Bose–Hubbard model on the chain at filling 1/2

Each site of the infinite chain holds any number of bosons, n = b†b. A site has 2 neighbours.
H = −Σ_⟨ij⟩ K_ij + Σ u_i, with K_ij = b_i†b_j + h.c. and u = n(n − 1).
Bound e, the lowest energy per site at mean density ⟨n⟩ = 1/2.

Bounds and percentage ranges are rounded outwards (lower ends down, upper ends up). Gaps and other percentages come from the printed numbers.

Anderson's bound writes H as a sum of overlapping cluster Hamiltonians h, each at least its lowest level. A chemical potential handles the density: replacing u by v = u + 1.2n shifts e by 0.6. Each h conserves N = Σ n, so small N can be diagonalized (levels at or near the minimum are rounded down, to certified floors). For the tail of large N, h is bounded by a sum of one-site floors, since ±K_ij ≤ n_i + n_j.
A bond has h = −K₁₂ + ½(v₁ + v₂). On |1, 1⟩, |2, 0⟩ (symmetrized) it is [1.2, −2; −2, 2.2]. For N = 0…2 the lowest levels are 0, −0.40001, −0.3616. For whole n the floor is 0.5n² − 0.9n ≥ 0.6n − 1 on each end, so h ≥ 0.6N − 2, which is at least −0.2 from N = 3 on. So e ≥ −0.6 − 0.40001 ≥ −1.0001.

For the star of bonds around a site, let h be 0.54u + 0.75n at the centre, plus the mean of 0.46u + 0.72n − K over its 2 neighbours. For N = 0…4 the lowest levels are 0, −0.17851, −0.1778, −0.0017, 0.3597. For whole n the floor is 0.54n² − 0.79n ≥ 0.6n − 0.85 on the centre and 0.23n² − 0.37n ≥ 0.6n − 1.02 on each of 2 tips, so h ≥ 0.6N − 2.89, which is at least 0.11 from N = 5 on. The stars add up to H with u replaced by u + 1.47n, so e ≥ −0.735 − 0.17851 ≥ −0.9136.

Trial states bound e from above. The best Gutzwiller product of one-site states that was found has probabilities P(0), P(1), … ≈ 0.561, 0.381, 0.055, 0.003, <0.001, … with |⟨b⟩| = 0.69. From its unrounded amplitudes, on-site energy 0.1275 and hopping −0.951 give e ≤ −0.8235. Products of clusters of 2 sites, holding 1/2 of the bonds, give −0.8346. Matrix-product states of bond dimension 2, 4, 8 and 12 give −0.8626, −0.8670, −0.8677 and −0.8677.

In the table, a cluster's bonds first have equal weights within a class, each with its share of its ends. Then each u, n and bond gets its own weight. The chemical potential is optimized for every entry. Sectors up to the listed N are certified one by one, on symmetric states, which hold the lowest level by Perron–Frobenius. An asterisk means that the tail's floor is reached, so a higher N could do better. Gaps from the reweighted bounds to −0.8677 are relative to T = 0.955, the size of the hopping energy in the matrix-product state.
clusters | sites | N ≤ | states in the largest sector | e ≥ (equal) | e ≥ (reweighted) | gap | seconds
bonds | 2 | 24 | 13 | −1.0001 | −1.0001 | 14% | 0.07
stars | 3 | 5 | 12 | −0.9134 | −0.9132 | 4.8% | 0.06
4 consecutive sites | 4 | 6 | 44 | −0.9112 | −0.9069 | 4.1% | 0.09
5 consecutive sites | 5 | 8 | 255 | −0.8916 | −0.8878 | 2.1% | 0.3
6 consecutive sites | 6 | 11 | 2184 | −0.8925 | −0.8857 | 1.9% | 0.9
7 consecutive sites | 7 | 12 | 9324 | −0.8841 | −0.8789 | 1.2% | 2
8 consecutive sites | 8 | 17 | 173052 | −0.8849 | −0.8779 | 1.1% | 95
9 consecutive sites | 9 | 13 | 101850 | −0.8802 | −0.8755* | 0.82% | 33

For the 9 consecutive sites, leaving the weights of n, of u or of the bonds unoptimized gives −0.8781, −0.8787 or −0.8792. With all weights free, also making equivalent sites agree on every P(n) up to n = 4 gives −0.8750. Thus −0.8750 ≤ e ≤ −0.8677, and the Gutzwiller bound is too high by 4.6% to 5.4% of T.

With the hopping scaled by s, using reweighted 7 consecutive sites:
s | e ≥ | Gutzwiller e ≤ | its largest |⟨b⟩|
1/4 | −0.1889 | −0.1571 | 0.61
1/2 | −0.4082 | −0.3624 | 0.66
3/4 | −0.6405 | −0.5885 | 0.68
5/4 | −1.1206 | −1.0631 | 0.69
3/2 | −1.3644 | −1.3054 | 0.70
2 | −1.8556 | −1.7948 | 0.70
As e is concave in s, the true hopping energy at s = 1 is at least (−1.8556 + 0.8677)/1 = −0.9879 and at most (−0.8677 + 0.4082)/0.5 = −0.919.